TM gap above band 4 of a square photonic crystal of round rods, with plane group p4

Light in the plane of an infinite crystal obeys −∇²E = (2πν)² εE, for the field perpendicular to the plane, where ν is 1 over the vacuum wavelength. The cell is spanned by perpendicular vectors of length 1. With centres in fractional coordinates, ε = 12 in discs of radius 0.07 centred at (0.05, 0.3), (0.3, 0.95), (0.7, 0.05) and (0.95, 0.7); and ε = 1 elsewhere. Bound max ν₄(k) and min ν₅(k) over the Brillouin zone.

Bounds, including that on |k|, are rounded outwards (lower ones down, upper ones up). So are the percentages that bound gap/midgap, which come from the printed bounds on ν.

Wave vectors are listed in the reciprocal basis, so exp(2πi G·r) is periodic for integers G = (h, j), and |G|² = h² + j². The discs fill f = 4×π×0.07² ≈ 0.06158 of the cell. So ε has mean 1.677 and Fourier coefficients 11 × f F S, where F = 2J₁(x)/x at x = 2π|G| × radius, and S is the mean of exp(−2πi G·r) over the centres. These are the first few, with each entry calculated from unrounded values:

G | G² | x | F | S | coefficient
(1, 0) | 1 | 0.44 | 0.976 | 0.321 | 0.212
(1, 1) | 2 | 0.62 | 0.952 | −0.294 | −0.190
(2, 0) | 4 | 0.88 | 0.906 | 0 | 0
(2, 1) | 5 | 0.98 | 0.884 | −0.880 | −0.527
(1, 2) | 5 | 0.98 | 0.884 | −0.139 | −0.083
(2, 2) | 8 | 1.24 | 0.819 | −0.655 | −0.363
(3, 0) | 9 | 1.32 | 0.798 | 0.698 | 0.377

Write [g] for a function's matrix in the kept plane waves. Ritz's method, with [ε], gives upper bounds. By Cauchy–Schwarz, multiplication by a positive g is at least the operator that is [1/g]⁻¹ on those waves and 0 on the rest. Apply that to g = c − ε, with a constant c > 12. The omitted waves then decouple and see ε = c. So replacing [ε] by c − [1/g]⁻¹ gives lower bounds, so long as each omitted wave has |k + G|² ≥ cν².

Symmetry and time reversal leave 1/4 of the zone, a triangle with corners Γ = (0, 0), M = (1/2, 1/2) and M′ = (1/2, −1/2). There |k| ≤ 0.7072, so c = (least omitted |G| − 0.7072)²/0.93², rounded down, serves up to ν = 0.93. Where a coarse search puts the edges:

waves | next G² | c | ν₄ at (1/4, −1/4) | ν₅ at M | time
13 | 5 | 2.7 | ≤ 0.768, no lower bound | ≤ 0.918, no lower bound | 3 ms
45 | 16 | 12.5 | [0.532, 0.708] | [0.658, 0.810] | 6 ms
137 | 45 | 41.6 | [0.673, 0.686] | [0.7769, 0.7860] | 24 ms
349 | 113 | 113 | [0.6817, 0.6848] | [0.7823, 0.7843] | 0.3 s

With 349 waves, the symmetry points and corners have:

k | vacuum ν² | ν₄ | ν₅
Γ | 0, 1 (×4) | [0.632, 0.635] | [0.866, 0.868]
X = (1/2, 0) | 1/4 (×2), 5/4 (×4) | [0.671, 0.676] | [0.848, 0.850]
M | 1/2 (×4), 5/2 (×8) | [0.646, 0.648] | [0.782, 0.785]

The quadratic form is convex in k. So on a triangle, the top Ritz value in the centre's four lowest states is greatest at a corner, and bounds ν₄ from above. Five triangles give ν₄ ≤ 0.7202:

corners | its ν there
Γ, (1/4, 1/4), (1/2, 0) | 0.6804, 0.7009, 0.6960
Γ, (1/2, 0), (1/4, −1/4) | 0.6784, 0.7052, 0.6989
(1/4, −1/4), (1/2, −1/4), M′ | 0.7147, 0.6884, 0.6629
(1/4, −1/4), (1/2, 0), (1/2, −1/4) | 0.6949, 0.6998, 0.6901
(1/4, 1/4), M, (1/2, 0) | 0.6997, 0.6847, 0.7202

For ν₅, take the lower-bound form, replace it by its tangent in k at the centre, and add a large penalty, of rank four, on its own four lowest states there. The least eigenvalue is then at most ν₅², and concave in k, so it's least at a corner. Five triangles give ν₅ ≥ 0.7129:

corners | its ν there
Γ, (1/4, 1/4), (1/2, 0) | 0.8183, 0.8064, 0.8046
Γ, (1/2, 0), (1/4, −1/4) | 0.8168, 0.8005, 0.8098
(1/4, −1/4), (1/2, 0), M′ | 0.8072, 0.7989, 0.7129
(1/4, 1/4), (1/2, 1/4), (1/2, 0) | 0.8012, 0.7917, 0.8284
(1/4, 1/4), M, (1/2, 1/4) | 0.7994, 0.7521, 0.7934

Now bisect the worst cell repeatedly, each half keeping its parent's bound if that is better.

triangles | max ν₄ ≤ | min ν₅ ≥ | gap/midgap ≥ | time
1 + 1 | 0.8179 | 0.4822 | not proved | 94 ms
5 + 5 | 0.7202 | 0.7129 | not proved | 0.6 s
20 + 20 | 0.6946 | 0.7821 | 11.8% | 2.6 s
80 + 80 | 0.6868 | 0.7823 | 13.0% | 10 s
240 + 80 | 0.6865 | 0.7823 | 13.0% | 14 s

So 0.6865 < ν < 0.7823 has no TM mode. Conversely ν₄ ≥ 0.6832 at (3/8, 3/16) and ν₅ ≤ 0.7843 at M, which encloses both edges and limits the ratio to 13.8%. Before rounding, the cutoff's uncertainty in those two levels makes up 97% of the enclosures' combined width. Those two Ritz states hold 82% and 50% of their electric energy where ε = 12.

TE modes fill this gap: band 3 runs from below 0.681 at M to above 0.929 at X = (1/2, 0).

With 145 waves and other sizes:

radius | max ν₄ | min ν₅
0.055 | [0.755, 0.789] | [0.838, 0.870]
0.065 | [0.694, 0.718] | [0.790, 0.807]
0.075 | [0.643, 0.662] | [0.759, 0.770]
0.085 | [0.602, 0.619] | [0.736, 0.745]

Raising ε anywhere lowers every frequency, so 0.718 < ν < 0.759 stays free of TM modes even if each radius errs independently by up to 0.005.